Eight spin-polarized electrons in a three-dimensional parabolic dot

N = 8 spin-polarized electrons have H = Σ½(pᵢ² + rᵢ²) + ΣV(rᵢⱼ) on ℝ³, in oscillator units, with V = 0.5/r for each of 28 pair distances r. This is Hooke's atom with ω = 4 in atomic units. E is the ground-state energy.

Bounds are rounded outwards (lower ones down, upper ones up), and the constants in the tangent and Onsager bounds in the safe direction. Gaps come from the printed numbers.

Filling shells gives 1 × 1.5 + 3 × 2.5 + 4 × 3.5 = 23 for V = 0, of which 21.5 is internal. Keeping fractions x of the internal kinetic energy and y of the trap leaves 21.5√(xy).

Tangent: convexity in r² gives 1/r ≥ 3/(2 × 2.65) − r²/(2 × 2.65³). Over 28 pairs that uses 8 × 0.5/2.65³ ≤ 0.21495 of the trap, so E ≥ 1.5 + 21.5√0.78505 + 21/2.65, at least 28.47.

Pairs: give them 0.05 of the kinetic energy and 0.27 of the trap, as 0.1p²/8 + 0.27r²/16 + 0.5/r each. Its levels are certified to be at least 0.3352 in odd states. So E ≥ 1.5 + 21.5√(0.95 × 0.73) + 28 × 0.3352 ≥ 28.79. Giving them everything, as Hall and Post do, yields 25.99.

Onsager: centre a countercharge 8 on the centre of mass, ρ = 0, filling a ball of radius 2.6. Its potential is at least 12(1 − ρ²/20.28)/2.6, and its self-energy is 38.4/2.6. Spreading each electron in a ball of radius 2.6/∛8 costs at most 0.9∛8/2.6. As field energy is positive, ΣV + 0.22759 × ½Σρᵢ² ≥ 0.5 × (22.153 − 5.539) up to rounding, so E ≥ 1.5 + 21.5√0.77241 + 8.307, at least 28.70.

From above, average the C(6, 4) determinants of least quanta at internal frequency Ω. By relative quanta q, with 1/r in units of √(Ω/2π):
q | pairs | ⟨1/r⟩ | product
1 | 20 | 4/3 | 26.667
3 | 8 | 1 | 8.000
The sum is 34.667, so the energy is 1.5 + 10.75(Ω + 1/Ω) + 6.915√Ω, and Ω = 0.86 gives E ≤ 29.66.

Relative to the shift 29.66 − 23, the gaps are 18% for the tangent, 13% for pairs and 14% for Onsager, so 28.79 ≤ E ≤ 29.66.

For other N:
N | free | tangent point | tangent bound | radius | Onsager | Ω | upper
4 | 9 | 2.35 | 10.31 | 2.35 | 10.24 | 0.9 | 10.56
7 | 19.5 | 2.6 | 23.66 | 2.55 | 23.77 | 0.87 | 24.56
9 | 26.5 | 2.65 | 33.45 | 2.65 | 33.84 | 0.85 | 34.97
16 | 57 | 3 | 78.05 | 2.9 | 80.46 | 0.8 | 83.02